Lowest energy at 10 flux quanta per cell in a rectangular lattice with plane group p2gg

A spinless charge in the infinite plane has H = (−i∇ − A)² + V, with

V = −0.4 C₁ + 0.3 C₂
C₁ = sin 2x sin y
C₂ = sin x sin 2y

The coordinates are the phases bᵢ·r of the cell's reciprocal basis, so ∇² = ∂x² + 1.5∂y², with energies in units of ħ²b₁²/2m. Reciprocal vectors G = (h, j) have integer entries, and |G|² = h² + 1.5j². Lengths are in units of 1/b₁. The field B = curl A is uniform, and B times the cell's area is 2π × 10. Bound the bottom E₀ of the spectrum.

Bounds are rounded outwards (lower ones down, upper ones up) unless marked ≈, and the factors exp(−X/2) and √(1 − exp(−X)) below are rounded up. Percentages come from the printed numbers.

The cell's area is 4π²/√1.5, so B ≈ 1.949242003, and without V the Landau levels are (2n + 1)B. Term by term V ≥ −(0.4×1 + 0.3×1) = −0.7, and subdividing the cell proves V ≥ v = −0.542. Hence E₀ ≥ B + v ≥ 1.407. By the diamagnetic inequality, E₀ is also at least its value with no field, which plane waves put above −0.011. To mix the two, let K = (−i∇ − A)² ≥ B and write H = 0.9K + (0.1K + V). The bracket is at least the bottom of −0.1∇² + V, which plane waves put above −0.106. So E₀ ≥ 0.9B − 0.106 ≥ 1.648, better than either.

Let P project on the lowest Landau level. It turns a wave exp(iG·r) into exp(−X/2) times a unitary, with X = |G|²/2B. These are the waves of V and V²:

wave | G² | sum of coefficients' sizes ≤ | X | exp(−X/2) ≤
C₁ | 5.5 | 1 | 1.411 | 0.494
C₂ | 7 | 1 | 1.796 | 0.408
C₃ = cos x cos y | 2.5 | 1 | 0.641 | 0.726
C₄ = cos 2x | 4 | 1 | 1.026 | 0.599
C₅ = cos 2y | 6 | 1 | 1.54 | 0.464
C₆ = cos 3x cos y | 10.5 | 1 | 2.69 | 0.261
C₇ = cos x cos 3y | 14.5 | 1 | 3.72 | 0.156
C₈ = cos 4x | 16 | 1 | 4.10 | 0.129
C₉ = cos 4x cos 2y | 22 | 1 | 5.64 | 0.060
C₁₀ = cos 3x cos 3y | 22.5 | 1 | 5.77 | 0.056
C₁₁ = cos 4y | 24 | 1 | 6.156 | 0.047
C₁₂ = cos 2x cos 4y | 28 | 1 | 7.18 | 0.028

So ‖PVP‖ ≤ 0.4×0.494 + 0.3×0.408 = 0.32. Each wave leaks out of the level with amplitude √(1 − exp(−X)), so the squared coupling to higher levels is at most (0.4×0.87 + 0.3×0.914)² ≤ 0.388. It's also at most ‖PV²P‖, and
V² = 0.0625 − 0.06 C₃ − 0.0225 C₄ − 0.04 C₅ + 0.06 C₆ + 0.06 C₇ − 0.04 C₈ + 0.04 C₉ − 0.06 C₁₀ − 0.0225 C₁₁ + 0.0225 C₁₂
makes that at most 0.0625 + 0.06×0.726 + 0.0225×0.599 + 0.04×0.464 + 0.06×0.261 + 0.06×0.156 + 0.04×0.129 + 0.04×0.06 + 0.06×0.056 + 0.0225×0.047 + 0.0225×0.028 ≤ 0.176. The two blocks of H are at least B − 0.32 ≥ 1.6292 and 3B + v ≥ 5.3057. The 2×2 matrix with that diagonal and squared coupling 0.176 gives E₀ ≥ 1.581, which is no improvement. From above, the level's Gaussian state damps each wave by exp(−X). Centred at (1/3, 2/3)π, where C₁ ≈ 0.75 and C₂ ≈ −0.75, it gives E₀ ≤ 1.839.

The unitaries for (1, 0) and (0, 1) commute up to exp(±2πi × 1/10), so they reduce to 10×10 clock and shift matrices, times phases exp(iθ₁) and exp(iθ₂). Now let P keep N levels. At each θ, Ritz's method gives an upper bound. Any E < (2N + 1)B + v is a lower one if no eigenvalue falls below it on subtracting [PV²P − (PVP)²]/[(2N + 1)B + v − E] (Schur). The best state's energy is stationary in θ, so a grid of half-spacing δ misses it by at most ½Σ|V(G)|(|h| + |j|)²δ² ≈ 3.15δ², an allowance that the lower bounds include.

N | (2N + 1)B + v | E₀ ≥ | E₀ ≤ | width/(B − E₀) | allowance for θ | time
1 | 5.31 | 1.782 | 1.797 | 9.3% | 0.00011 | 0.5 s
2 | 9.20 | 1.7874 | 1.7917 | 2.7% | 0.00011 | 0.5 s
4 | 17.00 | 1.78871 | 1.78895 | 0.15% | 1.2×10⁻⁵ | 1.9 s
8 | 32.60 | 1.788736 | 1.788749 | 0.0081% | 1.2×10⁻⁵ | 6.7 s

So 1.788736 ≤ E₀ ≤ 1.788749, and the lattice lowers the energy by between 0.160493 and 0.160507. The lowest level's upper bound alone finds 95% of the proved 0.160493. At other fields:

flux quanta | B | E₀ | B − E₀
0 | 0 | [−0.011, −0.010] | [0.010, 0.011]
5 | 0.9746 | [0.880, 0.882] | [0.092, 0.095]
10 | 1.949242003 | [1.788736, 1.788749] | [0.160493, 0.160507]
20 | 3.8985 | [3.635, 3.636] | [0.262, 0.264]